Is there a gap in a qubit chain with the move 001 ↔ 100?

Each site of an infinite chain has the states |0⟩, |1⟩, and H = Σhᵢ, where hᵢ acts on 3 consecutive sites as P₁ + 2P₂, with orthogonal projectors on
P₁: 2|001⟩ − |100⟩
P₂: |111⟩
Bound Δ, the infimum of the positive spectrum over all finite defects and domain walls between zero-energy states.

All bounds are rounded outwards (lower ones down, upper ones up). The percentage width comes from the printed bounds, as does the percentage after “at least”, which is rounded down.

The moves conserve the count N(1). Up to period 3, the repeating patterns on which no term acts are 0, 01 and 011.

Upper bounds. H maps a finite defect in such patterns only to other shapes and positions of it, and any positive level among these is at least Δ (z is the Bloch phase per step, tried at ±1). A search of hundreds of defects for low levels gave this example:
- …000 1 000… only hops, in steps of 2. On it 5H = 5 − 2z − 2z⁻¹. At z = 1 this is 1/5.

On 4 sites, h₁+h₂ splits the strings on which it acts into connected classes:
0001 0100 (and 1 more with this spectrum): [[4,−2], [−2,1]]/5, eigenvalues 0, 1
0011 1001 1100: [[4,−2,0], [−2,5,−2], [0,−2,1]]/5, eigenvalues 0, 3/5, 7/5
0111 (and 1 more with this spectrum): 2
1111: 4

On 5 sites, h₁+h₂+h₃ has these classes:
00001 00100 10000 (and 3 more with this spectrum): [[4,−2,0], [−2,5,−2], [0,−2,1]]/5, eigenvalues 0, 3/5, 7/5
00010 01000: [[4,−2], [−2,1]]/5, eigenvalues 0, 1
00111 10011 11001 11100: [[14,−2,0,0], [−2,5,−2,0], [0,−2,5,−2], [0,0,−2,11]]/5, characteristic polynomial 25x⁴ − 175x³ + 417x² − 385x + 110, eigenvalues 0.517, 1.26, 2.33, 2.89
01110 (and 2 more with this spectrum): 2
01111 (and 1 more with this spectrum): 4
11111: 6

A short certificate, checked exactly, is M = 0.15{h₁,h₂} + 0.3{h₂,h₃} + 0.43{h₃,h₄} + 0.12{h₄,h₅} + 0.28{h₁,h₃} + 0.27{h₂,h₄} + 0.45{h₃,h₅} + {h₂,h₅} + {h₁,h₅} + ΣᵢΣ_P aᵢ(P) g(P) Pᵢ ≥ 0, where h = Σg(P) P:
projector | g | a₁, a₂, a₃, a₄, a₅ | g − Σa
P₁ | 1 | 0.09, 0.12, 0.32, 0.17, 0.19 | 0.11
P₂ | 2 | 0.45, 0.4, 0.8, 0.2, 0.04 | 0.11
The anticommutators have total weight 1 at each distance up to 4, as in H², and farther terms commute and have products ≥ 0. So the translates of M add up to at most H² − 0.11H, and Δ ≥ 0.11.

Lower bounds. Let εₘ be the least nonzero level of m consecutive terms with open ends. Terms more than 2 apart commute, so their products are ≥ 0, and ‖h‖ ≤ 2. Squaring the block and adding its translates, as Knabe did, then gives Δ ≥ (mεₘ − 2² × 2)/(m − 2), which no length below makes positive. More flexibly, a semidefinite program makes Σᵢⱼhᵢhⱼ/(m − |i − j|) − γΣhᵢ/m + Y⊗1 − 1⊗Y ≥ 0 on the block, where Y acts on the excited states of m − 1 terms, within each class of strings that they connect. Over all translates Y cancels and only distant products are missing, so H² ≥ γH and Δ ≥ γ.
m | largest matrix | εₘ ≥ | in the class of | unknowns in Y | γ | seconds
3 | 4 | 0.5172 | 00111 | 8 | 0.0497 | 0.03
4 | 6 | 0.4343 | 000011 | 29 | 0.157 | 0.07
5 | 10 | 0.3510 | 0000111 | 89 | 0.199999 | 0.2
6 | 15 | 0.3510 | 00000111 | – | not run | 0.04
7 | 21 | 0.2885 | 000000111 | – | not run | 0.06
8 | 35 | 0.2792 | 0011011011 | – | not run | 0.1
9 | 56 | 0.2587 | 00000000111 | – | not run | 0.2

What mattered at m = 5. Each version of that inequality is limited by a worst block state (uncertified), whose products at distance 0, 1, … add up to about the best γ, in units of its energy. With Y = 0 it has 17, 7, 54, 2, 20% of its energy on successive terms, whereas Y forces equal shares.
version | % of its energy in the leading parts of h | products by distance | γ
Y = 0 | P₁: 82, P₂: 18 | 1.176, −0.146, −1.151, 0.003, 0.008 | none
no products beyond distance 2 | P₁: 96, P₂: 4 | 1.041, −0.287, −0.565 | 0.188
full | P₁: 100 | 1.000, −0.144, −0.656, ≈0, ≈0 | 0.199999

So 0.199999 ≤ Δ ≤ 1/5, a width of under 0.001% of the upper bound. The level ε₉ exceeds Δ by at least 29%.